Ground-state bootstrap of coupled anharmonic modes

On the whole of ℝ², with ħ = 1, H = ½(p_x² + p_y²) + V and
  V = 0.5x² + y² + 0.5y⁴ − 0.25x + 0.5x²y².
Bound the ground energy E₀ on both sides.

Bounds, including derived ones, are rounded outwards (lower ones down, upper ones up). Widths and growth factors come from the printed numbers, and keep two significant digits.

The ground state is invariant under y → −y. The partial derivatives of V are
  V_x = xy² + x − 0.25
  V_y = x²y + 2y³ + 2y
Stationarity, ⟨[H, O]⟩ = 0, gives
  O = xp_x: ⟨p_x²⟩ = ⟨x²y²⟩ + ⟨x²⟩ − 0.25⟨x⟩
  O = yp_y: ⟨p_y²⟩ = ⟨x²y²⟩ + 2⟨y⁴⟩ + 2⟨y²⟩
  O = p_x: ⟨xy²⟩ + ⟨x⟩ − 0.25 = 0
So E₀ = ⟨ε⟩, with ε = 1.5x²y² + 1.5y⁴ + x² + 2y² − 0.375x.

Every state has ⟨O†O⟩ ≥ 0, and the ground state also has ⟨O†[H, O]⟩ ≥ 0, as O cannot lower its energy. For O = ∂_x + W, with a polynomial W, these are ⟨P⟩ ≥ 0 and ⟨N⟩ ≥ 0, where
  P = xV_x + W² − W_x, N = ½V_xx − 2WV_x + 0.5|∇W|², and likewise in the other variables.

From below:
  O = ∂_x − 0.2 + x + 0.1y²: P₁ = x²y² + 0.01y⁴ + 0.2xy² + 2x² − 0.04y² − 0.65x − 0.96
  O = ∂_y + 1.6y + 0.1xy: P₂ = 1.01x²y² + 2y⁴ + 0.32xy² + 4.56y² − 0.1x − 1.6
  ε − 0.5P₁ − 0.5P₂ = 0.495x²y² + 0.495y⁴ − 0.26xy² − 0.26y² + 1.28
This equals 1.23 + Σ vᵀGv, where the positive pivots of G's Gaussian elimination show that it is a sum of squares:
  v = (y², 1), G = [0.495, −0.15; −0.15, 0.05], pivots ≈ 0.50, 0.0045
  v = (xy, y), G = [0.495, −0.13; −0.13, 0.04], pivots ≈ 0.50, 0.0059
Hence E₀ ≥ 1.23.

From above:
  O = ∂_x + 1.2x: N₃ = −2.4x²y² − 2.4x² + 0.5y² + 0.6x + 1.22
  O = ∂_y + 2.2y: N₄ = −4.4x²y² − 8.8y⁴ + 0.5x² − 5.8y² + 3.42
  −ε − 0.474N₃ − 0.268N₄ − 0.125V_x = 0.8168x²y² + 0.8584y⁴ − 0.125xy² + 0.0036x² − 0.6826y² − 0.0344x − 1.46359
This equals −1.61 + Σ vᵀGv:
  v = (y², x, 1), G = [0.8584, 0.0375, −0.3513; 0.0375, 0.0036, −0.0172; −0.3513, −0.0172, 0.14641], pivots ≈ 0.86, 0.0020, 8.9×10⁻⁴
  v = (xy, y), G = [0.8168, −0.1; −0.1, 0.02], pivots ≈ 0.82, 0.0078
Hence E₀ ≤ 1.61.

Give weight 1 to x and y and weight 2 to each momentum. Both conditions, for all O up to a total weight, and stationarity, for products of two such O, form a semidefinite program in the moments. Its least and greatest ⟨H⟩ bound E₀, and its duals are checked exactly. The width between the bounds is relative to the zero-point energy, E₀ − min V ≈ 1.40.

constraints | free moments | lower | upper | width | seconds
⟨V⟩ with position moments only | 8 | −0.0313 | none | — | 0.04
weight 2, without ⟨O†[H, O]⟩ ≥ 0 | 7 | 1.23 | none | — | 0.05
weight 2 (8 operators) | 9 | 1.23 | 1.61 | 0.27 | 0.07
weight 3 (16 operators) | 19 | 1.37289 | 1.3790 | 0.0044 | 0.1
weight 4 (30 operators) | 29 | 1.3733109 | 1.373335 | 1.7×10⁻⁵ | 0.3
weight 5 (50 operators) | 47 | 1.37331194 | 1.37331196 | 1.4×10⁻⁸ | 1

Trial states give E₀ ≤ 1.3754 (Hartree product) and E₀ ≤ 1.37331195 (44 oscillator states a variable). The bootstrap's upper bound passes the first at weight 4.

With constraints left out at weight 3, each bound's distance from the opposite end of the best interval, [1.37331194, 1.37331195], grows by the factor in brackets:

restriction | lower | upper
momenta appear in no product | 1.3716 (×4.1) | 1.54 (×29)
no O above weight 2 mixes variables | 1.311 (×150) | 1.463 (×16)
⟨O†O⟩ only without momenta | 0.74 (×1500) | 1.53 (×28)
⟨O†[H, O]⟩ ≥ 0 only to weight 2, stationarity kept | 1.23 (×340) | 1.61 (×42)
no O of weight 3 acts on x | 1.311 (×150) | 1.463 (×16)

The same constraints bound other means. The further columns are uncertified.

mean of | certified at weight 3 | a loose optimum at weight 2, without ⟨O†[H, O]⟩ ≥ 0 | Hartree product state
x | [0.2007, 0.2041] | 0.19 | 0.20
x² | [0.4890, 0.4920] | 0.54 | 0.49
y² | [0.2505, 0.2543] | 0.31 | 0.25
x²y² | [0.1149, 0.1196] | 0.011 | 0.12
x⁴ | [0.718, 0.734] | not fixed | 0.71
p_x² | [0.5561, 0.5584] | 0.50 | 0.56

The covariance of x² and y² is in [−0.0103, −0.0028], so they are anticorrelated. O = y − 0.03xy − 0.06x²y − 0.05y³ has zero mean, ⟨O[H, O]⟩ ≤ 0.4336 and ⟨O²⟩ ≥ 0.2163, so E₁ − E₀ ≤ 2.005 (diagonalization gives 1.111). The harmonic approximation min V + ½Σω, with min V ≈ −0.031 and ω ≈ 1, 1.44, gives 1.189, which is provably too low.